Weighted clusters for the spin-1/2 ring-exchange model on a bond-depleted triangular lattice, J = (1, 1, 1), K = 0.5

Spins 1/2 sit on an infinite triangular lattice with 2/9 of its bonds removed. Its 2D cell has three sites (A, B1, B2), and B1(−1,1) is B1 shifted by (−1,1) cells. Each cell's seven bonds form three symmetry classes:
class 1, J₁ = 1: A–B1(−1,1), A–B2(1,0) (making three-site paths)
class 2, J₂ = 1: B1–B2 (making dimers)
class 3, J₃ = 1: A–B1, A–B1(0,1), A–B2, A–B2(0,1) (making one-dimensional strands)
H = Σ J Sᵢ·Sⱼ + K Σ R counts each bond once, with K = 0.5 and ħ = 1. Each cell has a term R on the rings A–B1–A(1,−1)–B2(1,0) and A–B1(0,1)–A(1,0)–B2(1,0). It is the cyclic permutation of the four spins plus its inverse. Bound the ground-state energy per site, e.

Bounds are rounded outwards (lower ones down, upper ones up). Unless stated otherwise, gaps and percentages come from the printed numbers.

Let c₁, c₂, c₃ be the means of ⟨S·S⟩ over each class and r that of ⟨R⟩ over the rings. Then e = (2/3)c₁ + (1/3)c₂ + (4/3)c₃ + (1/3)r. One bond has S·S = −3/4, 1/4 at total spin 0, 1, with levels −0.75, 0.25. R lies between −2 and 2. Term by term, e ≥ −(7/3) × 0.75 − (2/3) × 1 > −2.4167.

Any state bounds e from above. These repeat a unit along the given cell vectors, perhaps with commuting or disjoint gates on top, so that interval arithmetic can evaluate them on the infinite lattice.
optimized unit | repeated by | e ≤
three unentangled spins | (1,0) (0,1) | −0.4166
one 15-site cluster | (2,−1) (1,−3) | −0.5957
one 12-site cluster joined by three 4-site gates | (2,0) (0,2) | −0.6311

For Anderson's cluster bound, spread one cell's total couplings, 2 for c₁, 1 for c₂, 4 for c₃ and 1 for r, over the matching terms in a cluster, to make an operator W. Averaged over its symmetry copies, ⟨W⟩ = 3e in the ground state, so e ≥ λ/3 for its lowest eigenvalue λ. The weights can be tuned, and other terms added with weights that cancel over equivalent places, since neither changes that average. These are six of 49 clusters tried with tuned weights, each the best trade-off of bound and simplicity in its size range, except V, picked as a weaker contrast:
I, B1 with its four neighbours and two further sites: B1, A(1,−1), B2, A, A(0,−1), B2(1,0), B2(1,−1)
II, a class-3 bond with six of its seven neighbours and one further site: A, B1, B2, B2(1,0), A(1,−1), A(0,−1), B1(0,1), B2(0,1), B2(1,−1)
III, A with its six neighbours and four further sites: A, B2(1,0), B1(−1,1), B1, B2, B1(0,1), B2(0,1), A(1,0), A(−1,0), A(1,−1), A(−1,1)
IV, A with its six neighbours and six further sites: A, B2(1,0), B1(−1,1), B1, B2, B1(0,1), B2(0,1), A(0,1), A(0,−1), A(1,0), A(−1,0), A(1,−1), A(−1,1)
V, a class-2 bond with its four neighbours and seven further sites: B1, B2, A(−1,0), A(1,−1), A, A(0,−1), B1(−1,0), B1(−1,1), B1(−2,1), B2(1,0), B2(1,−1), B1(1,0), B1(1,−1)
VI, A with its six neighbours and eight further sites: A, B2(1,0), B1(−1,1), B1, B2, B1(0,1), B2(0,1), A(0,1), A(0,−1), B1(1,0), B2(−1,1), A(1,0), A(−1,0), A(1,−1), A(−1,1)

The table has certified lower bounds on e, with the number of free weights in brackets. The gap is from a row's best bound to the best trial state's energy, relative to 0.7144, that state's depth below the infinite-temperature energy 1/12.
cluster | sites | bonds by class | equal weights | tuned weights | added pair terms | added four-site terms | gap | seconds
I | 7 | 3+1+6 | −1.0806 | −0.9920 (3) | none free | none free | 51% | <0.1
II | 9 | 3+2+8 | −1.0885 | −0.9733 (11) | −0.9657 (22) | −0.9340 (123) | 42% | 2
III | 11 | 6+2+8 | −0.9952 | −0.8403 (2) | none free | none free | 29% | 0.2
IV | 13 | 6+2+12 | −0.9407 | −0.8215 (3) | −0.8145 (6) | not run | 26% | 0.8
V | 13 | 7+3+10 | −0.9347 | −0.9028 (10) | −0.8872 (24) | not run | 36% | 2
VI | 15 | 6+4+16 | −0.9443 | −0.8139 (5) | −0.8063 (11) | not run | 25% | 10
On VI, tuned weights close 42% of the gap from −0.9443 and added pair terms 2.4%. The 11 sites of III beat the 13 of V by 0.0469.

Number the sites of VI from 1 to 15. Each row's terms share its weight evenly.
for | terms | equal weight | mean in a ground state of that W | tuned weight
c₁ | 1–2, 1–3 | 2/3 | −0.005 | 1.64
c₁ | 4–14, 5–13, 6–12, 7–15 | 4/3 | −0.504 | 0.36
c₂ | 2–10, 3–11 | 0.5 | −0.238 | 0.27
c₂ | 4–5, 6–7 | 0.5 | −0.019 | 0.73
c₃ | 1–4, 1–5, 1–6, 1–7 | 1 | −0.120 | 3.05
c₃ | 2–12, 2–14, 3–13, 3–15 | 1 | −0.168 | 0.22
c₃ | 4–9, 5–9, 6–8, 7–8 | 1 | −0.246 | 0.57
c₃ | 10–12, 10–14, 11–13, 11–15 | 1 | −0.210 | 0.16
r | 1–4–14–2, 1–6–12–2, 13–3–1–5, 15–3–1–7 | 1 | −1.285 | 1
Equal weights let c₁ be −0.504 on 4–14 but −0.005 on the equivalent 1–2. Tuning gives these two terms the weights 0.090 and 0.82, and both means become −0.217 in a mixture of the tuned W's lowest states. For total Sᶻ = 1/2, 3/2, 5/2, 7/2, 9/2, W's lowest levels are −2.4420, −2.4309, −2.4009, −2.3244, −2.0140, and no other sector goes below the least of them. With these rounded weights, interval Cholesky factorization proves W ≥ −2.4420, so e ≥ −0.8140. The table's −0.8139 comes from a separate certificate, with the weights tuned to seven decimals.

That optimum still tells apart operators that the lattice makes equivalent. Added terms equalize the sets (a), (b) and (c) in turn, each the best of up to four tried, using three of the six further free weights.
set | added terms | mean just before its turn | weight
(a) | S·S on 1–12, 1–13, 1–14, 1–15 | 0.070 | 0.15
(a) | S·S on 8–12, 8–15, 9–13, 9–14 | −0.093 | −0.15
(b) | S·S on 1–8, 1–9 | 0.051 | 0.12
(b) | S·S on 12–14, 13–15 | −0.111 | −0.12
(c) | S·S on 2–8, 2–9, 3–8, 3–9 | 0.005 | 0.12
(c) | S·S on 4–12, 5–15, 6–14, 7–13 | −0.064 | −0.12
The nine earlier weights are now 1.69, 0.31, 0.33, 0.67, 2.89, 0.27, 0.67, 0.17, 1. With this rounding, W ≥ −2.4201, so e ≥ −0.8067, a gain of 0.0073. With unrounded weights, the three steps bring 60%, 24% and 16% of the gain. The table's −0.8063 comes from a separate certificate, with all eleven free weights tuned to seven decimals.

The best lower bound is the table's entry for VI with added pair terms, whose certificate isn't printed. So −0.8063 ≤ e ≤ −0.6311, which is 0.2145 to 0.3897 below the unentangled state's −0.4166. Diagonalizing 18 sites with periods (3,−2) (0,2) gives an uncertified −0.7313.
uncertified mean | optimum of cluster VI | best trial state | difference × coefficient in e
c₁ | −0.2237 | −0.2368 | −0.0087
c₂ | −0.2650 | −0.2638 | 0.0004
c₃ | −0.1546 | −0.1093 | 0.0604
r | −1.0878 | −0.7188 | 0.1230
The last column adds up to 0.1751, which differs from cluster VI's gap of 0.1752 owing to rounding.

Retuning cluster IV, without added terms, at other values of K gives these bounds, beside its uncertified means:
K | e ≥ | c₁ | c₂ | c₃ | r
−0.1 | −0.6187 | −0.40 | −0.35 | −0.15 | 0.60
0.1 | −0.5840 | −0.34 | −0.04 | −0.25 | −0.21
0.3 | −0.6785 | −0.24 | −0.33 | −0.15 | −1.01
0.7 | −0.9754 | −0.19 | −0.31 | −0.14 | −1.20
0.9 | −1.1419 | −0.17 | −0.24 | −0.13 | −1.29
1.3 | −1.5034 | −0.14 | −0.10 | −0.13 | −1.39
Used as a trial state at another K, the original ground state has energy e + ((2/3)r)(K − 0.5), which can't be below that row's bound. Since e ≤ −0.6311, K = 1.3 gives r ≥ (−1.5034 + 0.6311)/(8/15) ≥ −1.636 and K = 0.1 gives r ≤ (−0.5840 + 0.6311)/(−4/15) ≤ −0.176.